Using the spin of an open shell in a 2-RDM bound: 5 electrons in 5 orbitals of the radical N[B]S

The radical BH₃NS (SMILES N[B]S). Bond lengths in Å: N–B 1.38; N–H5 1.02. We keep 5 electrons in 5 localized ROHF/6-31G orbitals of the doublet, and freeze the other 26. Filled in the mean field: 1 = σ(N–H5), 2 = π(N–B). Half filled: 3 = sp(B). Empty: 4 = π*(N–B), 5 = σ*(N–H5).

H = Σ h_pq E_pq + ½ Σ (pq|rs)(E_pq E_rs − δ_qr E_ps), where E_pq = a_p†a_q + b_p†b_q, and a and b annihilate up and down electrons. Our bounds are for this finite model, defined by these rounded integrals, with h_pq = h_qp, (pq|rs) = (qp|rs) = (rs|pq) and all others zero. All energies are in millihartree.
h11 = −2825, h22 = −2330, h33 = −1431, h44 = −1462, h55 = −1764, h13 = −23, h15 = −317, h24 = −272, h35 = 54
(11|11) = 748, (11|22) = 520, (11|33) = 245, (11|44) = 317, (11|55) = 676, (22|22) = 581, (22|33) = 295, (22|44) = 379, (22|55) = 482, (33|33) = 514, (33|44) = 408, (33|55) = 237, (44|44) = 447, (44|55) = 300, (55|55) = 670
(12|12) = 42, (13|13) = 9, (14|14) = 11, (15|15) = 169, (23|23) = 5, (24|24) = 74, (25|25) = 20, (34|34) = 41, (35|35) = 10, (45|45) = 7
(11|13) = 40, (11|15) = 57, (11|24) = 113, (11|35) = −32, (22|13) = 5, (22|15) = 125, (22|24) = 106, (22|35) = −2, (33|13) = −29, (33|15) = 30, (33|24) = −48, (33|35) = 33, (44|13) = −17, (44|15) = 59, (44|24) = −25, (44|35) = 19, (55|13) = 39, (55|15) = 16, (55|24) = 104, (55|35) = −35
(12|14) = 20, (12|23) = −2, (12|25) = 24, (12|34) = −1, (12|45) = 14, (13|15) = −13, (13|24) = 12, (13|35) = −7, (14|23) = 1, (14|25) = 12, (14|34) = −6, (14|45) = 7, (15|24) = 45, (15|35) = 21, (23|25) = −1, (23|34) = −12, (23|45) = −2, (24|35) = −8, (25|34) = −2, (25|45) = 11, (34|45) = 3

How cheaply can we narrow the window on the energy E of the lowest doublet, and how much comes from its spin alone? The variational 2-RDM (two-electron reduced density matrix) lower bound, or bootstrap, is a semidefinite program. Its unknowns are the one- and two-body moments (expectation values), and it minimizes ⟨H⟩ under conditions that the true state meets. The moments that it finds, the minimizer, need not be those of any state. They can be taken real, and averaged over spin rotations and the changes of orbitals' signs that leave H unchanged. For an open shell, averaging over rotations makes the program smaller but the bound weaker. We start with the sum rules ⟨N⟩ = 5, ⟨E_pq N⟩ = 5⟨E_pq⟩ and ⟨S²⟩ = ¾, and with ⟨O†O⟩ ≥ 0 for every O that removes two electrons (the P condition), adds two (Q) or moves one (G). Our plan from the start is to take the state with Sz = S in place of the average over rotations. In the first step we compare that with some cheap conditions, and then we set a target for the gap. At each later step we try further conditions, going on to larger ones, up to a limit, if none gains much. We shortlist them by their results, and from that list keep the cheapest that meets the target, or else the cheapest that gains at least half as much as the best.

For orbital 1, say, α1 = a1†a1, β1 = b1†b1, α1′ = 1 − α1, n1 = E11, m1 = 2 − n1, q1 = n1 − 1, S1 is its spin, and z1, s1 and d1 project on zero, single and double occupation. A configuration lists the number of electrons in each orbital. The upper bound comes from a trial state, here the lowest doublet eigenvector, at −7375.786. Its main configurations, with their weights rounded down, are 22100 98.0%, 02102 0.72%, 20120 0.55%, 21110 0.33%, 11111 0.23%, 12002 0.02%. Numbers are computed in floating point unless they are called proved. Proved bounds are rounded outwards. Unproved energies and gains can be off by 1 in their last digit, as we round them so that they add up. Working uses the printed numbers, an expectation value given without working uses the unrounded moments, and a 0 may be a small number rounded.

Step 1. P, Q and G give −7380.102, which leaves a gap of 4.316. We show a few of the moments, rounded, in units of 10⁻⁴. We mostly pick ones that differ a lot from the trial state's, or that a test below depends on.
moment | meaning | trial state | minimizer
m2 | holes in π(N–B) | 175 | 266
q3 | excess electrons in sp(B) | −2 | 1
n4n5 | electrons in π*(N–B) times electrons in σ*(N–H5) | 29 | 184
q3n4 | excess electrons in sp(B) times electrons in π*(N–B) | −1 | −89
S2·S5 | spin correlation of π(N–B) and σ*(N–H5) | 6 | 18
S3·S5 | spin correlation of sp(B) and σ*(N–H5) | −1 | 24
E42² | a pair from π(N–B) to π*(N–B) | −1488 | −1751
Against the trial state, the minimizer changes the terms of H that move no electrons by +5.03. Among the others, it saves most on moving a pair from π(N–B) to π*(N–B) (−1.95), then an electron from π(N–B) to π*(N–B) (−1.46), then two electrons from σ(N–H5) and π(N–B) to π*(N–B) and σ*(N–H5) (−1.14).

In this step we search separately for inequalities that involve the total spin, and reserve up to two numbered tests for them, even if other kinds of test promise more. To find the other numbered tests, we scan thousands of simple inequalities and equations at the minimizer, and pick a few that it breaks, favouring short ones with a large estimated gain. For contrast, we sometimes add one that it meets.

(1) While σ*(N–H5) holds one electron, the other orbitals have spin 0 or 1, to make ½ in all. Then S5·S = ½(S² + S5² − (S − S5)²) is ¾ or −¼. So S5·S ≤ ¾ s5.
⟨S5·S⟩ = ⟨¾ s5 + S1·S5 + S2·S5 + S3·S5 + S4·S5⟩ = ¾(20) + (−13) + 18 + 24 + (−12) = 32
⟨¾ s5 − S5·S⟩ = ¾(20) − 32 = −17, which is impossible. The trial state gives 19.3. Mixing in 17/36.3 ≈ 47% of the trial state would repair it, so alone it can close at most that much of the gap.

(2) X = m1 + 2 q3 + n4 − n5 takes integer values, so X² ≥ X.
⟨X⟩ = ⟨m1 + 2 q3 + n4 − n5⟩ = 201 + 2(1) + 259 − 206 = 256
⟨X²⟩ = ⟨4 + m1 + n4 + n5 + 2 z1 − 4 s3 + 2 d4 + 2 d5 + 4 m1q3 + 2 m1n4 − 2 m1n5 + 4 q3n4 − 4 q3n5 − 2 n4n5⟩ = 40000 + 201 + 259 + 206 + 2(88) − 4(9976) + 2(99) + 2(93) + 4(−31) + 2(100) − 2(374) + 4(−89) − 4(−52) − 2(184) = 134
⟨½X(X − 1)⟩ = ½(134) − ½(256) = −61, which is impossible. The trial state gives 92.

(3) X = α3 + β3 + α4 − 1 takes integer values, so X(X − 1) ≥ 0.
⟨½X(X − 1)⟩ = ⟨1 − α3 − β3 − α4 + α3β3 + α3α4 + β3α4⟩ = 10000 − 5000 − 5000 − 130 + 12 + 46 + 39 = −33, which is impossible. The trial state gives 3.9.

Erdahl's T1 condition is ⟨O†O + OO†⟩ ≥ 0 for any sum O of products of three annihilators. The three-body terms cancel. T2 is like T1, but for products of a creator followed by two annihilators. Three sets in braces give the orbitals for each of O's three factors. Doublet or quartet limits O to that spin. We can ask that a few orbitals have a positive reduced density matrix, with only the electron numbers and spins that the other orbitals can complete. Its higher moments are new unknowns, shared with any other condition on those orbitals.
A condition's cost is its number of Lagrange multipliers: one for an equation or inequality, and r(r + 1)/2 for each spin block with r rows, which makes 1000 for P, Q and G. Its least eigenvalue is that of its matrix at the current minimizer, in the moments' units, with a row for each distinct product of operators. Its gain is the rise in the bound when we add it and solve again. A density matrix has a row for each allowed state. Higher moments are chosen to make the least eigenvalue as large as possible, even where kept conditions share them.
Instead of averaging over rotations, we can take the member |ψ⟩ of the multiplet with Sz = S. Its up and down moments are then separate unknowns, the sum rules say that N↑ − 3, N↓ − 2 and S₊ = Σ a_p†b_p annihilate it, and each block has one change in Sz instead of one spin.
To search for good orbitals for a type of condition, we estimate the gains of many choices, solve with up to three of the most promising, and list the best. Other candidates may just take the orbitals of a numbered test. In all we solve with 14 conditions, and list 10.
condition | cost | least eigenvalue | gain
(3) alone | 1 | – | 0.416
(1) alone | 1 | – | 0.018
(1) for every choice of orbitals | 5 | – | 0.018
(3) for every choice of orbitals | 20 | – | 0.428
(2) for every choice of orbitals | 60 | – | 0.088
density matrix of {2,3,4} | 103 | −3.0 | 1.304
doublet T1 on {1,3}{4,5}{1,2,3} | 136 | −43 | 1.596
density matrices of {1,4,5}, {2,3,4} and {2,3,5} | 309 | −3.2 | 1.875
T2 on {4,5}†{4,5}{1,2,3} | 378 | −32 | 1.392
P, Q and G for Sz = S | 2795 | – | 2.917
Taking Sz = S gains most in this table, but we put a low cap on the others' cost. Adding all of T1 instead would gain 3.639 at a cost of 875. As planned, we take Sz = S from now on, and the gap falls to 1.399. We set a target of 0.3.

Step 2.
moment | meaning | trial state | minimizer
n4n5 | electrons in π*(N–B) times electrons in σ*(N–H5) | 29 | 116
α3 − β3 | spin density of sp(B) | 9962 | 9934
α4 − β4 | spin density of π*(N–B) | 35 | 50
S2·S5 | spin correlation of π(N–B) and σ*(N–H5) | 6 | 14
E42² | a pair from π(N–B) to π*(N–B) | −1488 | −1585

(4) The spin of π(N–B) can't pair fully with sp(B) and π*(N–B) at once. They have spin j ≤ 1, and its product with a spin ½ is at least −(j + 1)/2. So S2·(S3 + S4) ≥ −s2.
⟨s2 + S2·S3 + S2·S4⟩ = 62 + (−32) + (−22) = 8, so it holds. The trial state gives 15.7.

(5) The spin of π(N–B) can couple to σ*(N–H5) only while that holds one electron, and S2·S5 is −¾ in a singlet and ¼ in a triplet. So S2·S5 ≤ ¼ s5.
⟨¼ s5 − S2·S5⟩ = ¼(27) − 14 = −7.25, which is impossible. The trial state gives 1.2.

(6) In a doublet, the spins of sp(B) and π*(N–B) are correlated equally along every axis, since S3·S4 − 3 S3z S4z has spin 2, which can't couple ½ to ½.
⟨S3·S4 − 3 S3z S4z⟩ = ⟨−½ α3α4 + ½ β3α4 + ½ α3β4 − a3†b4†b3a4 − ½ β3β4⟩ = −½(94) + ½(17) + ½(62) − (−2) − ½(2) = −6.5, which is impossible.

T2′ extends T2 by letting each of its two squares add its own single annihilators, on any of the same orbitals, to O. Braces limit O to some orbitals. Spin-resolved P, Q and G count only the part of O|ψ⟩ whose spin equals its Sz = M ≥ 0. With O′ = [S₊, O] and O″ = [S₊, O′], its squared norm is ⟨O†O⟩ − ⟨O′†O′⟩/(2M + 2) + ⟨O″†O″⟩/(2(2M + 2)(2M + 3)). The quadrupole sum rules say that all two-body operators of spin 2 have zero expectation in a doublet. A triangle inequality says that the probabilities of an occupation pattern on three spin orbitals and of its opposite have a nonnegative sum.
We solve with 22 conditions, and list 12. From a long list like this one we also drop some at random, but never the best of all.
condition | cost | least eigenvalue | gain
(5) for every choice of orbitals | 20 | – | 0.061
density matrix of {2,5} | 26 | – | 0.057
quadrupole sum rules | 55 | – | 0.143
T2 on {2,4}†{1,5}{1,5} | 116 | −14 | 0.235
T2′ on {2,5} | 216 | −12 | 0.038
spin-resolved P | 380 | −3.2 | 0.021
spin-resolved Q | 380 | −5.5 | 0.032
all triangle inequalities | 480 | −7.9 | 0.076
T1 on {1,2,4,5} | 620 | −18 | 0.721
T2 on {3,4,5}†{5}{1,2,4} | 846 | −16 | 0.304
T2′ on {2,4,5}†{5}{1,2,5} | 912 | −17 | 0.331
spin-resolved G | 1600 | −5.0 | 0.104
We keep T1 on {1,2,4,5}, and the gap falls to 0.678.

Step 3. The unit is now 10⁻⁵.
moment | meaning | trial state | minimizer
q3 | excess electrons in sp(B) | −23 | −105
n4n5 | electrons in π*(N–B) times electrons in σ*(N–H5) | 288 | 640
α3 − β3 | spin density of sp(B) | 99619 | 99456
α4 − β4 | spin density of π*(N–B) | 348 | 417
E41E52 | electrons from σ(N–H5) to π*(N–B) and from π(N–B) to σ*(N–H5) | 702 | 87

(7) In a doublet, the spins of σ(N–H5) and σ*(N–H5) are correlated equally along every axis, since S1·S5 − 3 S1z S5z has spin 2, which can't couple ½ to ½.
⟨S1·S5 − 3 S1z S5z⟩ = ⟨½ α1′α5 − ½ β1′α5 − ½ α1′β5 − a1†b5†b1a5 + ½ β1′β5⟩ = ½(878) − ½(862) − ½(776) − 91 + ½(905) = −18.5, which is impossible.

We solve with 12 conditions, and list 9.
condition | cost | least eigenvalue | gain
quadrupole sum rules | 55 | – | 0.121
T1 on {1,3,5} | 92 | −50 | 0.081
T2 on {1,2} | 116 | 73 | 0.000
density matrix of {1,3,5} | 205 | – | 0.181
spin-resolved Q | 380 | −22 | 0.010
spin-resolved P | 380 | −13 | 0.006
T2 on {2,4}†{1,3}{1,3,5} | 548 | −86 | 0.152
T2′ on {2,4,5}†{5}{1,2,5} | 912 | −11 | 0.003
spin-resolved G | 1600 | −42 | 0.032
The last addition has cut the gain of T2′ on {2,4,5}†{5}{1,2,5} from 0.331 to 0.003. We keep the quadrupole sum rules, and the gap falls to 0.557.

Step 4. The unit is now 10⁻⁴.
moment | meaning | trial state | minimizer
m2n5 | holes in π(N–B) times electrons in σ*(N–H5) | 34 | 55
n4n5 | electrons in π*(N–B) times electrons in σ*(N–H5) | 29 | 55
α3 − β3 | spin density of sp(B) | 9962 | 9950
α4 − β4 | spin density of π*(N–B) | 35 | 40
E41E52 | electrons from σ(N–H5) to π*(N–B) and from π(N–B) to σ*(N–H5) | 70 | −15
Against the trial state, the minimizer changes the terms of H that move no electrons by +1.00. Among the others, it saves most on moving two electrons from σ(N–H5) and π(N–B) to π*(N–B) and σ*(N–H5) (−0.45), then a pair from σ(N–H5) to σ*(N–H5) (−0.21), then two electrons from σ(N–H5) and sp(B) to σ*(N–H5) (−0.16).

(8) This tests the amplitude for moving two electrons from σ(N–H5) and π*(N–B) to π(N–B) and σ*(N–H5) with the T1 operators u = a1b2b5, v = b1a2b5, w = a1b1b4 and x = b2a3b5, writing (u,v) for ⟨u†v + vu†⟩.
(u,u) = ⟨α1β2β5 + α1′β2′β5′⟩ = ⟨β5 + α1′β2′ − α1′β5 − β2′β5⟩ = 94 + 16 − 78 − 14 = 18
(v,v) = ⟨β1α2β5 + β1′α2′β5′⟩ = ⟨β5 + β1′α2′ − β1′β5 − α2′β5⟩ = 94 + 16 − 91 − 13 = 6
(w,w) = ⟨α1β1β4 + α1′β1′β4′⟩ = ⟨β4 + α1′β1′ − α1′β4 − β1′β4⟩ = 73 + 76 − 9 − 9 = 131
(x,x) = ⟨β2α3β5 + β2′α3′β5′⟩ = ⟨β2′ − β2′α3 − β2′β5 + α3β5⟩ = 91 − 69 − 14 + 85 = 93
(u,v) = ⟨−a1†b2†b1a2⟩ = −8
(u,w) = ⟨b2†b5†b4b1⟩ = −46
(u,x) = ⟨a3†a1β2′ − a3†a1β5⟩ = 5 − (−17) = 22
(v,w) = ⟨−a2†b5†b4a1⟩ = 25
(v,x) = ⟨a3†b2†b1a2⟩ = −10
(w,x) = 0
For O = 4u − 3v + 2w − x, (O,O) = 16(18) + 9(6) + 4(131) + 93 − 24(−8) + 16(−46) − 8(22) − 12(25) + 6(−10) − 4(0) = −121, which is impossible. The trial state gives 41. So alone it can close at most 121/162 ≈ 75% of the gap.

We solve with 13 conditions, and list 9.
condition | cost | least eigenvalue | gain
(8) alone | 1 | – | 0.037
(8) with any coefficients | 10 | −3.8 | 0.039
T2 on {1,2} | 116 | 8.1 | 0.000
density matrix of {1,3,5} | 205 | – | 0.148
spin-resolved Q | 380 | −0.99 | 0.006
spin-resolved P | 380 | −0.90 | 0.011
T1 on {1,2,3,5} | 620 | −4.2 | 0.169
T2 on {2,4}†{1,3,5}{1,3,5} | 642 | −7.3 | 0.113
spin-resolved G | 1600 | −1.4 | 0.031
We keep the density matrix of {1,3,5}, and the gap falls to 0.409.

Step 5.
moment | meaning | trial state | minimizer
m1n5 | holes in σ(N–H5) times electrons in σ*(N–H5) | 327 | 336
n4n5 | electrons in π*(N–B) times electrons in σ*(N–H5) | 29 | 50
α1 − β1 | spin density of σ(N–H5) | 5 | 10
α3 − β3 | spin density of sp(B) | 9962 | 9952
E41E52 | electrons from σ(N–H5) to π*(N–B) and from π(N–B) to σ*(N–H5) | 70 | 28

(9) This tests the amplitude for moving a pair from σ(N–H5) to π(N–B) with the T1 operators u = a1b1b5, v = a1b2b4, w = a2b2b5 and x = a1b1b3.
(u,u) = ⟨α1β1β5 + α1′β1′β5′⟩ = ⟨β5 + α1′β1′ − α1′β5 − β1′β5⟩ = 2
(v,v) = ⟨α1β2β4 + α1′β2′β4′⟩ = ⟨β4 + α1′β2′ − α1′β4 − β2′β4⟩ = 5
(w,w) = ⟨α2β2β5 + α2′β2′β5′⟩ = ⟨β5 + α2′β2′ − α2′β5 − β2′β5⟩ = 130
(x,x) = ⟨α1β1β3 + α1′β1′β3′⟩ = ⟨β3 + α1′β1′ − α1′β3 − β1′β3⟩ = 88
(u,v) = ⟨b1†b5†b4b2⟩ = −2
(u,w) = ⟨a2†b2†b1a1⟩ = 14
(u,x) = ⟨b5†b3 − b5†b3α1′ − b5†b3β1′⟩ = 11
(v,w) = ⟨a2†b5†b4a1⟩ = −23
(v,x) = ⟨b2†b4†b3b1⟩ = −4
(w,x) = 0
For O = 17u − 6v − 3w − 2x, (O,O) = 289(2) + 36(5) + 9(130) + 4(88) − 204(−2) − 102(14) − 68(11) + 36(−23) + 24(−4) + 12(0) = −412, which is impossible. The trial state gives 87.

We solve with 21 conditions, and list 12.
condition | cost | least eigenvalue | gain
T1 on {2,3,4} | 92 | −2.9 | 0.021
T2 on {1,2} | 116 | 8.5 | 0.000
T1 on {1,2}{1,2}{3,4,5} | 252 | −1.3 | 0.033
spin-resolved P | 380 | −0.21 | 0.002
spin-resolved Q | 380 | −0.21 | 0.000
T2 on {2,4}†{1,5}{1,3,5} | 548 | −3.5 | 0.042
T1 on {1,2,3,4} | 620 | −4.7 | 0.091
T1 on {1,2,3,5} | 620 | −1.2 | 0.075
T2 on {1,2,3,5}†{4}{1,2,4} | 884 | −2.5 | 0.019
spin-resolved G | 1600 | −0.76 | 0.015
all of T1 | 2660 | −6.2 | 0.332
T2 on {1,2,4,5}†{3,4}{1,2,4} | 4580 | −3.9 | 0.076
We keep all of T1, and the gap falls to 0.077.

That meets the target. All three spin-resolved conditions and the quadrupole sum rules, in place of our additions, would leave 1.144. Leaving out each addition in turn would lose 0.000, 0.002, 0.004 and 0.332. So T1 on {1,2,4,5}, the costliest that the target can spare, could now be dropped, which would save 620 and leave a gap of 0.077. For comparison, P, Q and G for Sz = S would leave 0.083 with all of T1 at a cost of 2660, or 0.007 with all of T2′ at a cost of 36960.

For the conditions that we kept, the Lagrange multipliers write H as a constant plus terms with nonnegative expectation values (a sum-of-squares certificate, too long to print). Rounding them and the trial state, checking in exact arithmetic and rounding the result outwards proves −7375.864 ≤ E ≤ −7375.786.
Evaluating the certificate in the trial state shows where the remaining gap is, rounded so as to add up: 0.001 in P, 0.001 in Q, 0.063 in G, 0.002 in the density matrix of {1,3,5} and 0.010 in all of T1. The other conditions have under 0.001 each.